Casimir inequalities for the spin-(½, 1) Heisenberg asymmetric sawtooth chain

Each cell n ∈ ℤ has spins aₙ and bₙ of lengths ½ and 1 (ħ = 1), and

H = Σₙ [4 aₙ·bₙ + 3 bₙ·aₙ₊₁ + 8 aₙ·aₙ₊₁].

Bound the ground-state energy per cell, e, in exact rationals by adding angular momenta.

Bounds and percentage ranges are rounded outwards (lower ends down, upper ends up), but a fraction's decimal after ≈ is rounded to the nearest. The gap and percentages come from the printed bounds.

Averaged over n, let x = ⟨aₙ·bₙ⟩, y = ⟨bₙ·aₙ₊₁⟩ and z = ⟨aₙ·aₙ₊₁⟩, so that e = 4x + 3y + 8z. A block here is two groups of spins, with one coupling inside each and one between them. The pairs in a group of total length A add up to [A(A + 1) − Σs(s + 1)]/2, and groups of lengths A ≥ B have a scalar product in [−B(A + 1), AB]. A block's lowest level is a linear inequality on the means, and a linear program combines these.

Single bonds give x ≥ −1, y ≥ −1 and z ≥ −3/4, so e ≥ −4 − 3 − 6 = −13.

Blocks of three spins:
- With b₁ + a₂ of length ½ or 3/2, 3 a₁·(b₁ + a₂) + b₁·a₂ is at least −9/4 − 1 = −13/4 or −15/4 + 1/2 = −13/4, so 3x + y + 3z ≥ −13/4 (the last optimum had −25/4).
- With a₁ + a₂ of length 0 or 1, b₁·(a₁ + a₂) + 2 a₁·a₂ is at least 0 − 3/2 = −3/2 or −2 + 1/2 = −3/2, so x + y + 2z ≥ −3/2 (was −7/2).
- a₂·(a₁ + a₃) ≥ −½×(1 + 1), so z ≥ −1/2 (was −3/4).
Then e = (1/2)(3x + y + 3z) + (5/2)(x + y + 2z) + (3/2)z ≥ −13/8 − 15/4 − 3/4 = −49/8 = −6.125. An optimal point is x = −5/8, y = 1/8, z = −1/2.

Blocks of four spins:
- a₂·(a₁ + b₂ + a₃) ≥ −½×(2 + 1), so x + 2z ≥ −3/2 (was −13/8).
Then e = 3(x + y + 2z) + (x + 2z) ≥ −9/2 − 3/2 = −6. An optimal point is x = −1/2, y = 0, z = −1/2. Such blocks of five or six gain nothing in x, y and z alone.

Bring in the uncoupled p = ⟨aₙ·bₙ₊₁⟩ and q = ⟨aₙ·aₙ₊₂⟩, which must cancel in the end:
- With a₁ + b₂ + a₃ of length 0, 1 or 2, 4 a₂·(a₁ + b₂ + a₃) + a₁·b₂ + a₁·a₃ + b₂·a₃ is at least 0 − 7/4 = −7/4, −4 − 3/4 = −19/4 or −6 + 5/4 = −19/4, so 4x + y + 8z + p + q ≥ −19/4.
- With b₂ + a₃ of length ½ or 3/2, −3 a₁·(b₂ + a₃) + b₂·a₃ is at least −3/4 − 1 = −7/4 or −9/4 + 1/2 = −7/4, so y − 3p − 3q ≥ −7/4.
Then e = (5/2)(x + y + 2z) + (3/8)(4x + y + 8z + p + q) + (1/8)(y − 3p − 3q) ≥ −15/4 − 57/32 − 7/32 = −23/4 = −5.75. An optimal point is x = −5/12, y = −1/4, z = −5/12, p = 1/4, q = 1/4.

All two-group blocks of up to six among seven consecutive spins (ordered a₁, b₁, a₂, …), with 12 unknowns, stay at −23/4. The uncoupled p and q were picked with hindsight, by trying subsets of the means in this program's certificate.

From above, take products of blocks in which two groups at full length are coupled to their least total spin. The projection theorem gives the moments, and a bond between blocks has their product. Periods of 1, 2, 3 and 4 cells were searched.
- Single spins, repeated every two cells: point a₁, b₂ up and b₁, a₂ down. Then x = −1/2, y = 1/2 and z = −1/4, so e ≤ −5/2 = −2.5.
- Pairs, repeated every cell: couple b₁ with a₁ to total spin ½, pointing up, so that ⟨a₁·b₁⟩ = −1, ⟨bᶻ₁⟩ = 2/3 and ⟨aᶻ₁⟩ = −1/6. Then x = −1, y = −1/9 and z = 1/36, so e ≤ −37/9 ≈ −4.1111.
- Up to five spins, repeated every two cells: couple a₁ + b₂ (spin 3/2) with b₁ + a₂ (spin 3/2) to a singlet, so that, for example, ⟨a₁·a₂⟩ = −5/12, ⟨b₁·b₂⟩ = −5/3 and ⟨a₁·b₁⟩ = −5/6. Then x = −5/6, y = (1/2 + 0)/2 = 1/4 and z = (−5/12 + 0)/2 = −5/24, so e ≤ −17/4 = −4.25.

Numerically, locally translation-invariant density matrices on 9 spins certify e ≥ −4.767 (1 s for the best cluster tried), and a matrix-product state of bond dimension 32 certifies e ≤ −4.744 (2 s). The gap between the rational bounds −23/4 and −17/4 is 1.50, about 32% of |e| ≈ 4.744. By the numerical bounds, the rational lower bound's own error is 65 to 68% of that gap.

The matrix-product state has x = −0.757, y = −0.001, z = −0.214, p = 0.273 and q = 0.021 (uncertified). Its excess over −23/4 is the sum of each inequality's slack times its multiplier:

inequality | slack | multiplier | product
x + y + 2z ≥ −3/2 | 0.314 | 5/2 | 0.785
4x + y + 8z + p + q ≥ −19/4 | 0.303 | 3/8 | 0.114
y − 3p − 3q ≥ −7/4 | 0.867 | 1/8 | 0.108

These products, from the rounded means, add up to 1.007.

With coupling J on the z bonds, e = 4x + 3y + Jz. Keep to coupled pairs. Other blocks then matter too:
- a₂·(b₁ + b₂) ≥ −½×(2 + 1), so x + y ≥ −3/2.

J | optimal x, y, z | e ≥
0 to 3/2 | −1, −1/2, 1/12 | −11/2 + (1/12)J
3/2 to 13/2 | −7/8, −5/8, 0 | −43/8
13/2 to 8 | −2/3, 0, −5/12 | −8/3 − (5/12)J
8 to 16 | −1/2, 0, −1/2 | −2 − (1/2)J